The critical coupling of a confined well in three dimensions

(a) A particle in three dimensions is kept in r < 1, with ψ = 0 at r = 1. It has H = p² − λv, with ħ = 1 and v = 1/r. Enclose the coupling λ₁ above which it has a negative level with angular momentum ℓ = 2.
(b) As in (a), with ℓ = 3.

Bounds are rounded outwards (lower ones down, upper ones up). Gaps and percentages come from the rounded numbers as printed.

(a) Writing ψ = r²Yf(r), with Y a spherical harmonic, makes f a radial function in 7 dimensions, with ∇²f = f″ + 6f′/r and weight r⁶. The wall sets f(1) = 0. Let G invert f ↦ −∇²f; here Grⁿ = (1 − rⁿ⁺²)/((n + 2)(n + 7)). Then 1/λ₁ is the top eigenvalue of the positive Birman–Schwinger operator K = Gv. The trace of K is (Gv)(0) = 1/6, so λ₁ ≥ 6.

For f > 0 and g = Kf, −∇²g = vf, so Barta's inequality and the Rayleigh quotient of g give inf f/g ≤ λ₁ ≤ ∫vfg/∫vg². Integrals use ∫rⁿ = 1/(n + 7) with the weight.

With f = 1, vf = 1/r and g = (1/6)h, where h = 1 − r.
  (1 − r)(f/g − 6) = 6r ≥ 0
  ∫vfh = 1/6 − 1/7 = 1/42
  ∫vh² = 1/6 − 2/7 + 1/8 = 1/168
So λ₁ ≥ 6 and λ₁ ≤ 6·(1/42)/(1/168) = 24.

With f = 1 − r, vf = 1/r − 1 and g = (1/42)h, where h = 4 − 7r + 3r².
  (4 − 3r)(f/g − 21/2) = 63r/2 ≥ 0
  ∫vfh = 2/3 − 11/7 + 5/4 − 1/3 = 1/84
  ∫vh² = 8/3 − 8 + 73/8 − 14/3 + 9/10 = 1/40
So λ₁ ≥ 21/2 = 10.5 and λ₁ ≤ 42·(1/84)/(1/40) = 20.

With f = 4 − 7r + 3r², vf = 4/r − 7 + 3r and g = (1/24)h, where h = 7 − 16r + 12r² − 3r³.
  (7 − 9r + 3r²)(f/g − 96/7) = 360r/7 − 288r²/7 = r(360/7 − 288r/7) ≥ 0
  ∫vfh = 14/3 − 113/7 + 181/8 − 16 + 57/10 − 9/11 = 283/9240
  ∫vh² = 49/6 − 32 + 53 − 142/3 + 24 − 72/11 + 3/4 = 5/132
So λ₁ ≥ 96/7 > 13.71 and λ₁ ≤ 24·(283/9240)/(5/132) = 3396/175 < 19.41.

So 13.71 ≤ λ₁ ≤ 19.41, a gap of 30% of λ₁ itself. Numerically (uncertified) λ₁ ≈ 19.235. On the same scale the lower bounds 6.00, 6.00, 10.50 and 13.71 miss it by 69%, 69%, 45% and 29%, and the upper bounds 24.00, 20.00 and 19.41 by 25%, 4.0% and 0.91%.

(b) Writing ψ = r³Yf(r), with Y a spherical harmonic, makes f a radial function in 9 dimensions, with ∇²f = f″ + 8f′/r and weight r⁸. Let G invert f ↦ −∇²f; here Grⁿ = (1 − rⁿ⁺²)/((n + 2)(n + 9)). The trace of K is (Gv)(0) = 1/8, so λ₁ ≥ 8.

Integrals use ∫rⁿ = 1/(n + 9) with the weight.

With f = 1, vf = 1/r and g = (1/8)h, where h = 1 − r.
  (1 − r)(f/g − 8) = 8r ≥ 0
  ∫vfh = 1/8 − 1/9 = 1/72
  ∫vh² = 1/8 − 2/9 + 1/10 = 1/360
So λ₁ ≥ 8 and λ₁ ≤ 8·(1/72)/(1/360) = 40.

With f = 1 − r, vf = 1/r − 1 and g = (1/72)h, where h = 5 − 9r + 4r².
  (5 − 4r)(f/g − 72/5) = 288r/5 ≥ 0
  ∫vfh = 5/8 − 14/9 + 13/10 − 4/11 = 23/3960
  ∫vh² = 25/8 − 10 + 121/10 − 72/11 + 4/3 = 17/1320
So λ₁ ≥ 72/5 = 14.4 and λ₁ ≤ 72·(23/3960)/(17/1320) = 552/17 < 32.5.

With f = 5 − 9r + 4r², vf = 5/r − 9 + 4r and g = (1/120)h, where h = 31 − 75r + 60r² − 16r³.
  (31 − 44r + 16r²)(f/g − 77/4) = 13/4 + 367r − 308r² = r(367 − 308r) + 13/4 ≥ 0
  ∫vfh = 155/8 − 218/3 + 1099/10 − 920/11 + 32 − 64/13 = 839/17160
  ∫vh² = 961/8 − 1550/3 + 1869/2 − 9992/11 + 500 − 1920/13 + 128/7 = 4519/24024
So λ₁ ≥ 77/4 > 19.2 and λ₁ ≤ 120·(839/17160)/(4519/24024) = 140952/4519 < 31.2.

So 19.2 ≤ λ₁ ≤ 31.2, a gap of 39% of λ₁ itself. Numerically (uncertified) λ₁ ≈ 30.73. On the same scale the lower bounds 8.0, 8.0, 14.4 and 19.2 miss it by 74%, 74%, 53% and 38%, and the upper bounds 40.0, 32.5 and 31.2 by 30%, 5.8% and 1.5%.